Carrying a lower bound's operators from one geometry to the next: the valence electrons of SeH at 1.27 Å

SeH, with its nuclei 1.27 Å apart along z. We keep 7 electrons in 5 localized ROHF/def2-TZVP orbitals of the doublet, and freeze the other 28. Filled in the mean field: 1 = s(Se), 2 = σ(Se–H), 3 = px(Se). Half filled: 4 = py(Se). Empty: 5 = σ*(Se–H).

Let a_p and b_p remove an up and a down electron from orbital p, and E_pq = a_p†a_q + b_p†b_q. Then H = Σ h_pq E_pq + ½ Σ (pq|rs) (E_pq E_rs − δ_qr E_ps) is defined by these rounded integrals, with h_pq = h_qp and (pq|rs) = (qp|rs) = (rs|pq). Any others are set to zero. That can drop small repulsion integrals. With that and the rounding, this H is only a model of the active space. Energies are in millihartree.
h11 = −3026, h22 = −3172, h33 = −2615, h44 = −2641, h55 = −2255, h12 = −239, h15 = −133, h25 = −150
(11|11) = 515, (11|22) = 341, (11|33) = 414, (11|44) = 420, (11|55) = 364, (22|22) = 652, (22|33) = 375, (22|44) = 379, (22|55) = 539, (33|33) = 417, (33|44) = 375, (33|55) = 359, (44|44) = 431, (44|55) = 363, (55|55) = 505
(12|12) = 14, (13|13) = 80, (14|14) = 81, (15|15) = 46, (23|23) = 27, (24|24) = 27, (25|25) = 121, (34|34) = 24, (35|35) = 20, (45|45) = 21
(11|12) = −2, (11|15) = −31, (11|25) = 66, (22|12) = 25, (22|15) = 76, (22|25) = −75, (33|12) = 20, (33|15) = 18, (33|25) = 46, (44|12) = 20, (44|15) = 19, (44|25) = 48, (55|12) = 9, (55|15) = 46, (55|25) = −71
(12|15) = 20, (12|25) = 17, (13|23) = 24, (13|35) = 18, (14|24) = 24, (14|45) = 19, (15|25) = −18, (23|35) = 19, (24|45) = 20

E₀ is the lowest energy of this finite-basis H for 7 electrons with total spin 1/2. ⟨H⟩ is linear in the moments γ_pq = ⟨E_pq⟩ and Γ(pq|rs) = ⟨E_pq E_rs⟩ − δ_qr γ_ps, the spin-free one- and two-electron reduced density matrices (RDMs). As H is real, we can take the state to be real, with γ_pq = γ_qp and Γ(pq|rs) = Γ(rs|pq) = Γ(qp|sr). Minimizing ⟨H⟩ over all values of the moments that meet a chosen set of necessary conditions is a semidefinite program, and gives a lower bound (the variational 2-RDM method, or bootstrap).

Our operators are the excitations E_pq, the triplet excitations M_pq = √6 b_p†a_q, the singlet pairs S_pq = b_q a_p + b_p a_q, the triplet pairs T_pq = √6 a_q a_p, the hole pairs S† and T†, and c_p = √2 a_p and c†. The square roots only clear fractions. Averaging a state over all directions of its spin leaves γ and Γ unchanged, so we always do so, for trial states too. Then γ and Γ determine the averages of our operators' products, through ⟨a_p†a_q⟩ = γ_pq/2, ⟨a_p†b_r†b_s a_q⟩ = [2Γ(pq|rs) + Γ(ps|rq)]/6 and ⟨a_p†a_r†a_s a_q⟩ = [Γ(pq|rs) − Γ(ps|rq)]/6, and the same with a and b exchanged.

The N-representability conditions that we impose are:
- Sum rules, two for the number of electrons and one for the total spin: Σ γ_pp = 7, Σ_r Γ(pq|rr) = 6γ_pq and Σ Γ(pq|qp) = −12.
- The square O†O has ⟨O†O⟩ ≥ 0 for every real combination O of the operators in a chosen basis, so that their moment matrix ⟨A†B⟩ is positive semidefinite. It has a block for each type of operator, and the constant 1 counts as type E. Complete blocks give the P (S, T), Q (S†, T†) and G (E, M) conditions.

For a cubic operator O, the three-body terms cancel in the anticommutator {O†, O} = O†O + OO†, which we take as its square. So ⟨{O†, O}⟩ ≥ 0 is one more condition on the same moments (Erdahl). Cubic operators in the basis get blocks of their own, with entries ⟨{A†, B}⟩. The blocks Ec and Ma hold the products E_pq c_r (spin 1/2) and M_pq a_r (spin 3/2), and if complete they give the T2 condition. Sc and Ta hold S_pq c_r (spin 1/2) and T_pq a_r (spin 3/2), and give T1. Not all are independent, as S_pq c_r + S_qr c_p + S_rp c_q = 0.

This H is small enough to diagonalize, so we do that first. To make a trial state, we take the main kets of the exact lowest state, and optimize and round their amplitudes. This trial state, which we don't normalize, gives an upper bound. In its kets, pq creates the singlet pair a_p†b_q† + a_q†b_p†, pp creates a_p†b_p†, and a lone p creates a_p†.
ψ = 500|11 22 33 4⟩ − 39|11 33 55 4⟩ − 13|11 24 33 5⟩ − 13|22 33 55 4⟩ − 12|12 33 55 4⟩ − 7|11 22 55 4⟩ − 7|14 22 33 5⟩ − 6|11 25 33 4⟩
Its energy is U ≈ −12201.995, and its correlation energy, counted from its first ket, is 13.0. The orbitals hold 2.00, 1.99, 2.00, 1.00 and 0.02 electrons, each rounded separately. By the gap we mean U minus the lower bound, and by a gain or loss a rise or fall of the lower bound. We also use E₀ to judge our progress and decide when to stop.

We start with every linear and quadratic operator in the basis. The bound is then −12203.127.

At each step we look for single operators or small groups that would rule out the current minimizer, and shortlist them, mainly by cheap estimates that use ψ. We try each candidate by solving again, and keep the one that raises the bound most per operator. Those that we show or work through are picked afterwards: the winner, and a sample that favours large gains and violations. Choices are made before rounding, and ties or very near ties are broken arbitrarily. Gains, losses and computed bounds follow from the rounded gaps, so a very small gain or loss shows as zero. Moments, matrix entries, weights and other diagnostics are each rounded from unrounded values, so they can disagree in the last digits, or show as zero when small. Numbers are computed in floating point unless they are called proved. Proved bounds are rounded outwards, and the windows between them come from the printed numbers, as do percentages. By the minimizer we mean the optimal moments, taken near their analytic centre if they aren't unique.

In tables, O combines the new operators, and perhaps some already in the basis, so that its square has a negative average at the minimizer.

Steps 1 and 2, showing only what we keep:
step | gap | add | O | ⟨{O†, O}⟩ | in ψ | gain
1 | 1.132 | M44a5, M51a5, M52a5 | M52a5 + 0.7 M51a5 − 0.05 M44a5 | −0.0086 | 0.0043 | 0.435
2 | 0.697 | M12a5 | M52a5 + 0.6 M51a5 − 0.3 M12a5 − 0.05 M44a5 | −0.00059 | 0.0041 | 0.023

The dual solution is a certificate: it writes ⟨H⟩ as the bound plus nonnegative terms, such as weighted squares. A term's slack is its value in ψ, so the slacks add up to the gap and show where the bound, or ψ, falls short. In a tight certificate, an operator's square can therefore have a large weight only if the operator nearly annihilates ψ. A certificate's split into squares isn't unique, so squares that we quote in different places can come from different splits.

Step 3. The gap is 0.674. We try 34 candidates, and show 4.
Terms with most slack, taking at most one from each block: the square of M52a5 + 0.66 M51a5 − 0.14 M12a5 − 0.05 M44a5 with weight 83 has 0.33; the square of M25 + 0.78 M15 − 0.21 M12 + 0.15 M55 + … with weight 95 has 0.08.
Gains from some candidates: E41c2, E42c2, E45c2 and E45c5 → 0.035; E45c2 → 0.013; S11c2, S22c1, S33c2, S55c1 and S55c2 → 0.065; S25c4 and S45c2 → 0.013.
A larger group can help where its members can't. So when progress is slow, we may also add many of a block's operators at once, and repeatedly drop those that the certificate needs least. Of the groups along the way that are small enough for one step (never over 14) and keep over 15% of the gain that the pruning starts with, we take the one that gains most per operator. Blocks that are hardly violated or lack fewer than four operators are left out. A dash means that the operators added gain too little to be worth pruning, or that pruning left no such group. In block Ec the pruning starts from only 64 of the missing operators.
block | lowest eigenvalue if complete | missing operators | gain from all | group left by pruning | its gain | per operator
Ec | −0.014 | 125 | 0.621 | E13c3, E15c5, E21c1, E21c2, E22c1, E22c2, E23c3, E25c5, E33c1, E33c2, E44c1, E44c2, E55c1, E55c2 | 0.198 | 0.014
Ma | −0.0084 | 46 | 0.138 | M11a4, M12a4, M14a5, M21a4, M51a4 | 0.114 | 0.023
Sc | −0.020 | 50 | 0.261 | S11c2, S11c5, S15c2, S22c1, S22c5, S25c1, S33c1, S33c2, S33c5, S45c2, S55c1, S55c2 | 0.216 | 0.018
We keep M11a4, M12a4, M14a5, M21a4 and M51a4.

Step 4. The gap is 0.560. We try 38 candidates, and show 4.
Gains from some candidates: E42c2 and E45c2 → 0.003; E54c5 and E55c4 → 0.002; M22a4 → 0.007; M33a5 → 0.003.
We again add many operators at once and prune them. In block Ec the pruning starts from only 64 of the missing operators.
block | lowest eigenvalue if complete | missing operators | gain from all | group left by pruning | its gain | per operator
Ec | −0.010 | 125 | 0.508 | E12c2, E15c5, E21c1, E21c2, E22c2, E23c3, E25c5, E33c1, E33c2, E44c1, E44c2, E52c5, E55c1, E55c2 | 0.141 | 0.010
Ma | −0.0031 | 41 | 0.024 | M21a5, M22a4, M33a5, M41a4, M51a2, M54a5 | 0.016 | 0.0027
Sc | −0.014 | 50 | 0.155 | S11c2, S11c5, S15c2, S22c1, S22c5, S25c1, S33c1, S33c2, S33c5, S55c1, S55c2 | 0.120 | 0.011
We keep S11c2, S11c5, S15c2, S22c1, S22c5, S25c1, S33c1, S33c2, S33c5, S55c1 and S55c2.

With 20 operators added, the gap is 0.440. We stop here, because the gap is small enough. Complete blocks would leave 0.029. We try removing each cubic operator in turn, and drop M12a5, which adds little. The gap is then 0.448.

The sum-of-squares certificate for the conditions that we chose, rounded to rational numbers and verified in exact arithmetic, proves E₀ ≥ −12202.443. These are some of its main squares:
weight | operator | slack
56 | M52a5 + 0.6 M51a5 − 0.04 M44a5 | 0.204
45 | S55c2 + 0.58 S55c1 + 0.19 S15c2 − 0.15 S25c1 + … | 0.043
42 | M11a4 + 0.5 M12a4 + 0.49 M21a4 + … | 0.007
32 | S25c1 + 0.86 S22c5 − 0.54 S15c2 − 0.23 S11c5 + … | 0.070
Since M12a4 puts an electron into the nearly full s(Se), and its adjoint puts an electron into the nearly full σ(Se–H), both nearly annihilate ψ, and its square averages to only 0.021 there.
Since S25c1 takes an electron from the nearly empty σ*(Se–H), and its adjoint puts an electron into the nearly full s(Se), both nearly annihilate ψ, and its square averages to only 0.0023 there.

With the trial state, we have proved −12202.443 ≤ E₀ ≤ −12201.995, a window of 0.448, or 3.4% of ψ's correlation energy. Our earlier diagonalization gave E₀ ≈ −12202.009, so the lower bound is off by 0.434 and the upper by 0.014.

The next geometry: the valence electrons of SeH at 1.65 Å. We number each geometry's orbitals to match the last as well as we can, by their names, integrals and mean-field density, and carry each operator over by those numbers. H now has these integrals:
h11 = −3058, h22 = −2751, h33 = −2558, h44 = −2583, h55 = −2239, h12 = −221, h15 = −103, h25 = −244
(11|11) = 505, (11|22) = 331, (11|33) = 422, (11|44) = 428, (11|55) = 348, (22|22) = 538, (22|33) = 338, (22|44) = 341, (22|55) = 481, (33|33) = 417, (33|44) = 375, (33|55) = 332, (44|44) = 431, (44|55) = 335, (55|55) = 478
(12|12) = 25, (13|13) = 87, (14|14) = 89, (15|15) = 47, (23|23) = 19, (24|24) = 19, (25|25) = 129, (34|34) = 24, (35|35) = 16, (45|45) = 17
(11|12) = −9, (11|15) = −26, (11|25) = 85, (22|12) = 42, (22|15) = 61, (22|25) = −58, (33|12) = 16, (33|15) = 12, (33|25) = 62, (44|12) = 17, (44|15) = 12, (44|25) = 64, (55|12) = 20, (55|15) = 38, (55|25) = −68
(12|15) = 32, (12|25) = 9, (13|23) = 16, (13|35) = 13, (14|24) = 16, (14|45) = 14, (15|25) = −14, (23|35) = 15, (24|45) = 16

As before, we first diagonalize H and make a trial state:
ψ = 500|11 22 33 4⟩ − 71|11 33 55 4⟩ + 21|11 33 45 2⟩ − 17|12 33 55 4⟩ − 15|22 33 55 4⟩ − 8|11 22 55 4⟩ + 8|11 25 33 4⟩ − 5|14 22 33 5⟩
Its energy is U ≈ −11621.051, and its correlation energy, counted from its first ket, is 22. The orbitals hold 2.00, 1.96, 2.00, 1.00 and 0.05 electrons, each rounded separately.

With the same 19 cubic operators, the bound is −11621.520 and the gap is 0.469. This is what removing some of them would lose, for the last H and for this one:
operator | loss before | loss now
M14a5 | 0.015 | 0.003
M21a4 | 0.032 | 0.057
S22c5 | 0.100 | 0.088
S25c1 | 0.067 | 0.089
S33c1 | 0.029 | 0.027
S33c2 | 0.061 | 0.085

If a square averages to −v at the minimizer, forcing it up to zero should raise the bound by about kv²/2, where k is its stiffness. A new operator often gains more than that, since it allows other squares too. One extra solve gives the stiffness of every square: 1/k = gᵀ(∇²Φ)⁻¹g, where g is the gradient of that average with respect to the independent moments, and Φ = −μ Σ log det is the interior-point solver's barrier, summed over the blocks and scalar inequalities, at the central path's point with μ = gap/200.

Step 1. The gap is 0.469. We try 26 candidates, and show 9.
Terms with most slack: the square of M52a5 + 0.09 M51a5 − 0.06 M44a5 with weight 31 has 0.15; the square of M25 + 0.55 M15 − 0.24 M12 + 0.13 M11 + … with weight 108 has 0.09.
add | lowest eigenvector of the enlarged matrix | eigenvalue −v | eigenvector's square in ψ | k | kv²/2 | gain
E42c2, E45c2, E45c5 | E45c2 + 0.07 E42c2 − 0.07 E45c5 | −0.023 | 0.0052 | 120 | 0.032 | 0.026
M11a5 | 0.9 M52a5 − 0.3 M11a5 + 0.1 M51a5 − 0.06 M44a5 | −0.00057 | 0.0043 | 110000 | 0.018 | 0.017
M12a5 | M52a5 − 0.2 M12a5 + 0.1 M51a5 − 0.06 M44a5 | −0.00043 | 0.0045 | 130000 | 0.012 | 0.012
M21a5 | M52a5 + 0.1 M51a5 + 0.07 M21a5 − 0.06 M44a5 | −0.00053 | 0.0046 | 130000 | 0.018 | 0.015
M22a4 | 0.9 M22a4 − 0.3 M21a4 − 0.3 M12a4 + 0.04 M11a4 + … | −0.012 | 0.0033 | 140 | 0.010 | 0.014
M51a2 | M52a5 + 0.1 M51a5 − 0.06 M44a5 + 0.01 M51a2 | −0.00061 | 0.0046 | 110000 | 0.020 | 0.017
S44c1 | 0.9 S55c1 + 0.4 S55c2 + 0.3 S44c1 + 0.1 S22c1 + … | −0.0014 | 0.00058 | 2900 | 0.003 | 0.018
S44c2 | 0.9 S55c2 + 0.4 S44c2 + 0.2 S55c1 + 0.1 S22c5 + … | −0.0034 | 0.00050 | 210 | 0.001 | 0.021
S45c2 | S45c2 | −0.010 | 0.014 | 110 | 0.006 | 0.004
We keep S44c2, which takes three electrons from σ(Se–H) and py(Se).

Step 2. The gap is 0.448. We try 25 candidates, and show 8.
add | eigenvector | −v | in ψ | k | kv²/2 | gain
E24c5, E54c5, E55c4 | 0.9 E54c5 + 0.4 E55c4 + 0.07 E24c5 | −0.016 | 0.0041 | 150 | 0.019 | 0.025
M11a2 | 0.8 M52a5 − 0.5 M11a2 + 0.1 M51a5 − 0.05 M44a5 | −0.00054 | 0.0034 | 94000 | 0.014 | 0.017
M11a5 | M52a5 − 0.3 M11a5 + 0.1 M51a5 − 0.06 M44a5 | −0.00057 | 0.0043 | 110000 | 0.018 | 0.016
M12a5 | M52a5 − 0.2 M12a5 + 0.1 M51a5 − 0.06 M44a5 | −0.00042 | 0.0045 | 130000 | 0.011 | 0.011
M22a4 | 0.9 M22a4 − 0.3 M21a4 − 0.3 M12a4 + 0.04 M11a4 + … | −0.012 | 0.0033 | 150 | 0.011 | 0.014
M42a4 | M52a5 + 0.08 M51a5 − 0.06 M44a5 − 0.007 M42a4 | −0.00016 | 0.0049 | 200000 | 0.003 | 0.004
M51a2 | M52a5 + 0.1 M51a5 − 0.06 M44a5 + 0.01 M51a2 | −0.00059 | 0.0046 | 110000 | 0.019 | 0.016
S45c2, S55c4 | S45c2 + 0.05 S55c4 | −0.014 | 0.0083 | 100 | 0.010 | 0.014
We keep M11a2, which takes two electrons from s(Se) and σ(Se–H) and puts one into s(Se). The new certificate has M11a2 in the square of M52a5 − 0.56 M11a2 + 0.14 M51a5 − 0.06 M44a5, with weight 29.

Step 3. The gap is 0.431. We try 25 candidates, and show 5.
Slack in each block or other part of the certificate, leaving out any that rounds to zero: E 0.010, M 0.096, S† 0.067, Ma 0.144, Sc 0.114.
add | eigenvector | −v | in ψ | k | kv²/2 | gain
E24c5, E54c5, E55c4 | 0.9 E54c5 + 0.4 E55c4 + 0.07 E24c5 | −0.015 | 0.0041 | 140 | 0.016 | 0.023
E42c2, E45c2, E45c5 | E45c2 + 0.07 E42c2 − 0.07 E45c5 | −0.017 | 0.0052 | 100 | 0.014 | 0.021
E45c2 | E45c2 | −0.0037 | 0.014 | 96 | 0.001 | 0.001
M22a4 | 0.9 M22a4 − 0.3 M21a4 − 0.3 M12a4 + … | −0.012 | 0.0033 | 150 | 0.011 | 0.016
S45c2, S55c4 | S45c2 + 0.05 S55c4 | −0.014 | 0.0083 | 100 | 0.010 | 0.013
We keep M22a4, which takes two electrons from σ(Se–H) and py(Se) and puts one into σ(Se–H).

With 3 operators added, the gap is 0.415. We stop here, because the gap is small enough. Complete blocks would leave 0.055. We try removing each cubic operator in turn, and drop M14a5, M51a4, M51a5 and S15c2, which add little. The gap is then 0.435.

The sum-of-squares certificate for the conditions that we chose, rounded to rational numbers and verified in exact arithmetic, proves E₀ ≥ −11621.486. These are some of its main squares:
weight | operator | slack
109 | M25 + 0.71 M15 − 0.27 M12 + 0.14 M11 + … | 0.088
47 | S25c1 + 0.31 S22c5 − 0.24 S55c2 − 0.16 S55c1 + … | 0.061
31 | M52a5 − 0.54 M11a2 − 0.06 M44a5 | 0.153
25 | S55c2 + 0.84 S22c5 + 0.73 S55c1 − 0.16 S11c5 + … | 0.049

With the trial state, we have proved −11621.486 ≤ E₀ ≤ −11621.050, a window of 0.436, or 2.0% of ψ's correlation energy. Our earlier diagonalization gave E₀ ≈ −11621.071, so the lower bound is off by 0.415 and the upper by 0.021.

Here is a summary, with the gap that each H has if we give it the final basis, or complete blocks:
distance in Å | gap at first | added | dropped | kept | gap then | with the final basis | with complete blocks
1.27 | 1.132 | 20 | 1 | 19 | 0.448 | 0.539 | 0.029
1.65 | 0.469 | 3 | 4 | 18 | 0.435 | 0.435 | 0.055